The Neumann gap of a polyomino of 13 squares

· · · · A ·
· · B C D ·
· · E F G H
· · I · J ·
K L M · · ·

With ∂ψ/∂n = 0 on the boundary of these 13 unit squares, the continuum −∇² has λ₁ = 0. Bound λ₂. Refine the bounds with high-order elements.

Bounds are rounded outwards (lower ones down, upper ones up). Widths come from the printed bounds.

Let m be the mean of ψ on a square. Over adjacent pairs, Σ(m − m′)² ≤ ∫|∇ψ|², and the variance within the squares is at most ∫|∇ψ|²/π². Adding the variances between and within them gives 1/λ₂ ≤ 1/a + 1/π², where a is the gap of the squares' graph Laplacian.

Dropping CF and DG leaves a tree. Join every pair of squares by its path. By Cauchy–Schwarz, 13/a is at most the largest total length of the paths through one link.

link | smaller side | sizes | each side's summed distances to it | total length
BE | ABCD | 4, 9 | 6, 19 | 4×9 + 9×6 + 4×19 = 166
EI | IKLM | 4, 9 | 6, 19 | 4×9 + 9×6 + 4×19 = 166
EF | FGHJ | 4, 9 | 5, 20 | 4×9 + 9×5 + 4×20 = 161
BC | ACD | 3, 10 | 3, 28 | 3×10 + 10×3 + 3×28 = 144
IM | KLM | 3, 10 | 3, 28 | 3×10 + 10×3 + 3×28 = 144
FG | GHJ | 3, 10 | 2, 29 | 3×10 + 10×2 + 3×29 = 137
CD | AD | 2, 11 | 1, 38 | 2×11 + 11×1 + 2×38 = 109
LM | KL | 2, 11 | 1, 38 | 2×11 + 11×1 + 2×38 = 109
AD | A | 1, 12 | 0, 49 | 12 + 49 = 61
KL | K | 1, 12 | 0, 49 | 12 + 49 = 61
GH | H | 1, 12 | 0, 40 | 12 + 40 = 52
GJ | J | 1, 12 | 0, 40 | 12 + 40 = 52

So a ≥ 13/166 and λ₂ ≥ 0.0776. The full Laplacian has the diagonal (1, 2, 3, 3, 3, 3, 4, 1, 2, 1, 1, 2, 2). With 0.124 taken off it, the pivots are 0.876, 1.88, 2.34, 1.31, 2.18, 1.53, 1.76, 0.309, 0.535, −2.69, 0.876, 0.734, 0.0054. Only J's is negative, so a > 0.124 and λ₂ ≥ 0.122. From above, try a bilinear ψ with these corner values:

  ·   ·   ·   · −10 −10   ·
  ·   ·  −4  −5  −9  −9   ·
  ·   ·  −2  −4  −7 −10 −11
  ·   ·   4   1  −8 −10 −11
 23  21  14  11 −10 −10   ·
 23  21  17  15   ·   ·   ·

Summed from A to M, ∫|∇ψ|² = (6 + 28 + 88 + 24 + 220 + 276 + 40 + 6 + 654 + 16 + 24 + 204 + 112)/6 = 283, ∫ψ² = (3252 + 520 + 1450 + 2766 + 112 + 858 + 2776 + 3972 + 2352 + 3256 + 17436 + 12090 + 7366)/36 = 9701/6 and ∫ψ = 1/4. Without its mean, ψ gives λ₂ ≤ 0.176. On triangles of diameter h, Crouzeix–Raviart elements with Liu's correction, and conforming linear ones, give these lower and upper bounds:

h | edges | lower | upper | width/upper | time
1 | 90 | 0.137 | 0.176 | 22% | 9 ms
1/2 | 336 | 0.147 | 0.162 | 9.3% | 20 ms
1/4 | 1296 | 0.1509 | 0.1566 | 3.6% | 30 ms
1/8 | 5088 | 0.1525 | 0.1548 | 1.5% | 0.2 s (also bounding λ₃ to λ₆)

The finest mesh also proves λ₃ ≥ ρ = 0.649. For a normalized trial state u of energy Λ < ρ and a field σ with div σ = −Λu and σ·n = 0 on the walls, let η² = ∫|σ − ∇u|². Lehmann–Goerisch gives 1/λ₂ ≤ 1/Λ + ρη²/(Λ²(ρ − Λ)).

degree | triangles | η² | lower | upper Λ | width/upper | time
2 | 52 | 0.0043 | 0.1511 | 0.15662 | 3.5% | 20 ms
3 | 196, graded | 5.8×10⁻⁵ | 0.153578 | 0.1536543 | 0.050% | 30 ms
4 | 340, graded | 1.55×10⁻⁶ | 0.1536120 | 0.15361411 | 0.0014% | 80 ms